Temple and Schur bounds for Cr₃Ni as a three-armed star

Site 1 is Ni²⁺ (s = 1); sites 2, 3, 4 are Cr³⁺ (s = 3/2). H = Σ J Sᵢ·Sⱼ over 3 bonds (model values, cm⁻¹):
J = 20 on 1–2
J = 14 on 1–4
J = 12 on 1–3
Bound E(S), the lowest energy of total spin S, and find the ground state's spin.

Bounds are rounded outwards (lower ones down, upper ones up), and the squared elements w and the terms of Schur's sum are rounded up. Errors and differences come from the printed numbers.

With S(…) summing spins, H is H₀ = 14 S₁·S(2,3,4) plus V = 6 S₁·S₂ − 2 S₁·S₃. If S(2,4) and S(2,3,4) have spins a and b, H₀ has Kambe's levels ε = −7 b(b+1) + 7 S(S+1) − 14. Piece by piece,
  6 S₁·S₂ ≥ −6×1×(3/2 + 1) = −15
  −2 S₁·S₃ ≥ −2×1×(3/2) = −3
So V ≥ −15 − 3 = −18.

By Weyl, a sector's nth level is at least its nth ε − 18; ρ is this bound for n = 2. Its first Kambe state has ⟨H⟩ = η ≥ E, where each bond of V adds J × projection factors × the dot product of the groups it joins. V's squared elements w to other states follow from 6j symbols, and only nonzero ones are listed. Temple gives E ≥ η − Σw/(ρ − η) if η < ρ. The Schur complement gives E ≥ L if L < ρ and Σ w/(ε − 18 − L) ≤ η − L.

S = 7/2, 6 multiplets: (a, b) = (3, 9/2) at ε = −77, (2, 7/2) at −14, (3, 7/2) at −14, (1, 5/2) at 35, …
  η = −77 + 6×(1/3)×(−11/2) − 2×(1/3)×(−11/2) = −253/3, between −84.3334 and −84.3333, and ρ = −32.
  To (2, 7/2) at −14: w = 6²×35/48 = 26.25
  To (3, 7/2) at −14: w = (6 + 2×2)²×35/144 < 24.31
  Temple: E ≥ −84.3334 − 50.56/52.3333 ≥ −85.300.
  Schur: L = −85.283 works, as 26.25/53.283 + 24.31/53.283 ≤ 0.4927 + 0.4563 = 0.949 ≤ 0.9496.

S = 5/2, 9 multiplets: (a, b) = (2, 7/2) at ε = −63, (3, 7/2) at −63, (1, 5/2) at −14, (2, 5/2) at −14, …
  η = −63 + 6×(2/7)×(−9/2) − 2×(3/7)×(−9/2) = −468/7, between −66.8572 and −66.8571. The lowest ε is degenerate, so Weyl's E ≥ −81 stands.

S = 3/2, 9 multiplets: (a, b) = (1, 5/2) at ε = −49, (2, 5/2) at −49, (3, 5/2) at −49, (0, 3/2) at −14, …
  η = −49 + 6×(1/5)×(−7/2) − 2×(3/5)×(−7/2) = −49. The lowest ε is degenerate, so Weyl's E ≥ −67 stands.

Diagonalization certifies −85.0625 ≤ E(7/2) ≤ −85.0624. Errors from that upper end, relative to η − E ≈ −84.3333 + 85.0624 = 0.7291, with Schur and Ritz keeping the lowest Kambe states exactly:
  Weyl: ≥ −95 (1363%)
  Temple: ≥ −85.300 (33%)
  1 state: ≥ −85.283 (30%), ≤ −84.3333 (100%)
  3 states: ≥ −85.0641 (0.23%), ≤ −85.0531 (1.3%)
Second-order perturbation theory, −84.3333 − 26.25/63 − 24.31/63 ≈ −85.136, is too low by 10% of η − E.

For other spins Weyl gives E(1/2) ≥ −53 from (0, 3/2), E(9/2) ≥ −32 from (3, 9/2), E(11/2) ≥ 45 from (3, 9/2). So S = 7/2 is lowest, by between −81 + 85.0624 = 4.0624 and −66.8571 + 85.0625 = 18.2054 cm⁻¹.